Bound states of a network with nine attractive vertices and four leads

The wires are AB, AC, BE, CD, CF, DK, EG, FH, GI, GJ, HI, IK, JL, JM, KN of length 1. Half-infinite leads start at F (two of them) and L (two of them). A continuous ψ has the energy ∫ψ′² + Σαψ(vertex)², with α = −1 at A, B, D, E, F, G, H, I and L; α = 0 at C, J, K, M and N. Count the levels λ = −κ² below the continuum, and bound them.

Bounds on λ and κ are rounded outwards (lower ones down, upper ones up), and for the supersolution κ coth κℓ is rounded down and κ/sinh κℓ up. Percentages and factors come from the printed bounds, and are rounded up.

For given vertex values, named after the vertices, the least energy is approached with ψ linear on the wires and nearly constant on the leads:

A² + B² + 3C² + D² + E² + F² + 2G² + H² + 2I² + 3J² + 3K² + M² + N² − 2AB − 2AC − 2BE − 2CD − 2CF − 2DK − 2EG − 2FH − 2GI − 2GJ − 2HI − 2IK − 2JL − 2JM − 2KN
= (M − J)² + (N − K)² + (A − B − C)² + (D − C − K)² + (E − B − G)² − (B + C + G)² + (F − C − H)² + 2(J − G/2 − L/2)² − (1/2)(L + G)² + 2(G + C/2 − I/2)² + (K − C − I)² − (1/2)(C + 2H + I)² + 2H² + I².

With three negative squares, there are exactly three negative levels.

Cutting every wire at its midpoint lowers all levels, and forcing ψ = 0 at a vertex's neighbours raises the lowest. Either way, each attractive vertex is left at the centre of a star, whose κ solves one equation.

vertex | cut star | pinned star
A, B, D, E, H | κ[2 tanh(κ/2)] = 1, κ ≤ 1.044 | unbound: Σ1/ℓ = 2 ≥ 1
F | κ[2 + 2 tanh(κ/2)] = 1, κ ≤ 0.416 | unbound: Σ1/ℓ = 2 ≥ 1
G, I | κ[3 tanh(κ/2)] = 1, κ ≤ 0.84 | unbound: Σ1/ℓ = 3 ≥ 1
L | κ[2 + tanh(κ/2)] = 1, κ ≤ 0.451 | unbound: Σ1/ℓ = 1 ≥ 1

So λ₁ ≥ −1.09. No pinned star binds, though the network does.

For given vertex values, the least energy plus κ²∫ψ² is a quadratic form. Its matrix Q has the diagonal α + κ×(leads) + Σκ coth κℓ and the off-diagonals −κ/sinh κℓ. At κ = 0.86, (κ coth κℓ, κ/sinh κℓ) is (1.235, 0.887) for ℓ = 1. Rounded down and applied to (80, 101, 31, 29, 87, 17, 43, 28, 29, 15, 17, 7, 11, 13), Q gives

A: 1.470×80 − 0.887×(101 + 31) = 0.516
B: 1.470×101 − 0.887×(80 + 87) = 0.341
C: 3.705×31 − 0.887×(80 + 29 + 17) = 3.093
D: 1.470×29 − 0.887×(31 + 17) = 0.054
E: 1.470×87 − 0.887×(101 + 43) = 0.162
F: 3.190×17 − 0.887×(31 + 28) = 1.897
G: 2.705×43 − 0.887×(87 + 29 + 15) = 0.118
H: 1.470×28 − 0.887×(17 + 29) = 0.358
I: 2.705×29 − 0.887×(43 + 28 + 17) = 0.389
J: 3.705×15 − 0.887×(43 + 7 + 11) = 1.468
K: 3.705×17 − 0.887×(29 + 29 + 13) = 0.008
L: 1.955×7 − 0.887×15 = 0.38
M: 1.235×11 − 0.887×15 = 0.28
N: 1.235×13 − 0.887×17 = 0.976

Such a positive vector with no negative row (a supersolution) makes Q positive semidefinite, so λ₁ ≥ −0.7396. In general Q has one negative pivot for each level below −κ². Take the pivots from A to N.

At κ = 0.854 they are 1.46, 0.925, 2.84, 1.19, 0.496, 2.75, 1.06, 1.16, 1.12, 2.34, 1.13, 1.45, 0.576, 0.132, and at 0.853 the negative one is N's −0.24, so −0.7294 ≤ λ₁ ≤ −0.7276.
At κ = 0.514 they are 1.17, 0.392, 0.921, 0.179, −27.1, 1.92, 2.18, 0.672, 0.747, 2.71, 0.867, 0.773, 0.593, 0.0097, and at 0.513 the negative ones are E's −30 and N's −0.010, so −0.2642 ≤ λ₂ ≤ −0.2631.
At κ = 0.333 they are 1.07, 0.175, −2.38, 1.48, 3.27, 1.34, 1.66, 0.290, −0.604, 2.41, 5.56, 0.287, 0.019, 0.023, and at 0.332 the negative ones are C's −2.4, I's −0.62 and N's −0.70, so −0.11089 ≤ λ₃ ≤ −0.11022.

Against those upper bounds, κ² of the deepest cut stars overstates the binding energies by at most 50%, a factor of 4.2 and a factor of 9.9, and the supersolution, with κ set just above the numerical ground state's, overstates the first by at most 1.7%.

With R the inverse of the zero-energy form's matrix, changing one α by −1/Rᵥᵥ makes that form singular, and a level passes through zero.

vertex | α | Rᵥᵥ | the count becomes
A | −1 | 3/2 | 4 for α < −5/3
B | −1 | −1/2 | 2 for α ≥ 1
C | 0 | 1 | 4 for α < −1
D | −1 | 3 | 4 for α < −4/3
E | −1 | 1 | 4 for α < −2
F | −1 | 1/2 | 4 for α < −3
G | −1 | 3/2 | 4 for α < −5/3
H | −1 | 1/2 | 4 for α < −3
I | −1 | 1 | 4 for α < −2
J | 0 | 0 | 3 for every α
K | 0 | 1 | 4 for α < −1
L | −1 | −1/2 | 2 for α ≥ 1
M | 0 | 1 | 4 for α < −1
N | 0 | 2 | 4 for α < −1/2